Delsarte–Yudin bounds for 128 particles on the sphere S¹⁵ with the long-range repulsion −r

N = 128 classical particles lie on the unit sphere in ℝ¹⁶, and r is the chord between two. The energy E sums −r over all 8128 pairs, and E₀ is its minimum.

Bounds are rounded outwards (lower ones down, upper ones up). Gaps come from the printed bounds.

With t = x·y = 1 − r²/2, a pair has f(t) = −(2 − 2t)^(1/2). The zonal polynomials of S¹⁵ are P₁ = t, P₂ = (16t² − 1)/15, P₃ = (6t³ − t)/5, P₄ = (120t⁴ − 36t² + 1)/85, … By the addition theorem, each structure factor S_k = 1 + (1/64) Σ_pairs P_k(t) is a sum of squares. For h = Σ c_k P_k,
E = 8192 c₀ − 64 h(1) + Σ_pairs (f − h) + 64 Σ_(k≥1) c_k S_k,
so E₀ ≥ 8192 c₀ − 64 h(1) if h ≤ f and c₁, c₂, … ≥ 0.

Where should h touch f? The uniform moments are ⟨t^j⟩ = 0, 1/16, 0, 1/96, … If S₁ to S_m vanished, a particle's 127 partners would have Σ t^j = 128⟨t^j⟩ − 1 = −1, 7, −1, 1/3, … up to j = m. Rule m, the Gauss or Radau quadrature for these sums, puts w partners at each root t of a polynomial. As f's derivatives are nonnegative, its Hermite interpolant there is an h ≤ f. Each has c_k ≥ 0, and proves E₀ ≥ 64 Σ w f. The last column is the rule's own 1 + Σ w P_(m+1)(t), which no real configuration can make negative. All entries are calculated from the unrounded t and w.
m | polynomial | t (w) | f(t) | lower bound | S_(m+1)
1 | 127t + 1 | −0.008 (127) | −1.420 | −11539.9 | −7.5
2 | (t + 1)(21t − 1) | −1 (6.73), 1/21 (120.27) | −2.000, −1.380 | −11484.6 | −6.9
3 | 37t² + 5t − 2 | −0.310 (47.84), 0.175 (79.16) | −1.618, −1.285 | −11464.866 | 0.25
At m = 4 the rule needs w = −0.29 at t = −1. Rule 3 has S₅ = 1.5, S₆ = 1.3, S₇ = 0.79, S₈ = 0.90, S₉ = 1.1, and nothing negative up to k = 16, so by duality those degrees add nothing.

For an explicit h of degree 3, round the nodes to −0.3, −0.3, 0.2, 0.2 (doubled where h is tangent). Calculated unrounded and shown to 7 decimals, f's divided differences are
order 0: −1.6124515, −1.6124515, −1.2649111, −1.2649111
order 1: 0.6201737, 0.695081, 0.7905694
order 2: 0.1498146, 0.1909769
order 3: 0.0823246
h = −1.6124515 + 0.6201737(t + 0.3) + 0.1498146(t + 0.3)² + 0.0823246(t + 0.3)²(t − 0.2)
= −1.414398 + 0.7075927t + 0.1827444t² + 0.0823246t³
= −1.4029764 + 0.7213135 P₁ + 0.1713229 P₂ + 0.0686038 P₃.
Here f − h = (t + 0.3)²(t − 0.2)² f⁽⁴⁾(ξ)/24 ≥ 0, h(1) = −0.441736 and E₀ ≥ −11464.92.

The best of 109 numerical descents has, numerically, 128 inequivalent sites, with t from −0.534 to 0.342. Its verified energy gives −11464.866 ≤ E₀ ≤ −11464.278. Random positions average −11399.46, so the correlation energy (the amount that the upper bound saves) is 64.82. Relative to the correlation energy, the gap is 117% at degree 1, 31% at 2 and 0.91% at 3.

Of the remaining gap of 0.588, Σ (f − h) supplies 96.9% (all shares are uncertified, and from unrounded values). Here the trial's pairs are assigned to the relaxed optimum's nearest shell in t:
r | partners, relaxed | partners, trial | share of gap
1.285 | 79.2 | 80.23 | 58.4%
1.618 | 47.8 | 46.77 | 38.5%
The S_k supply 3.1%. Forbidding P_k at degree 3 adds the last column to the relative gap. A 0 means zero within the solvers' tolerance.
k | c_k | relaxed S_k | trial S_k | share of gap | loss
1 | 0.721 | 0 | 7.2×10⁻¹¹ | under 0.1% | 3500%
2 | 0.170 | 0 | 4.5×10⁻⁵ | 0.1% | 116%
3 | 0.0655 | 0 | 0.0042 | 3.0% | 30%

No slack term can exceed the gap, so a ground state has S₁ ≤ 0.588/(64c₁) ≤ 0.013, or |Σx| ≤ 1.3.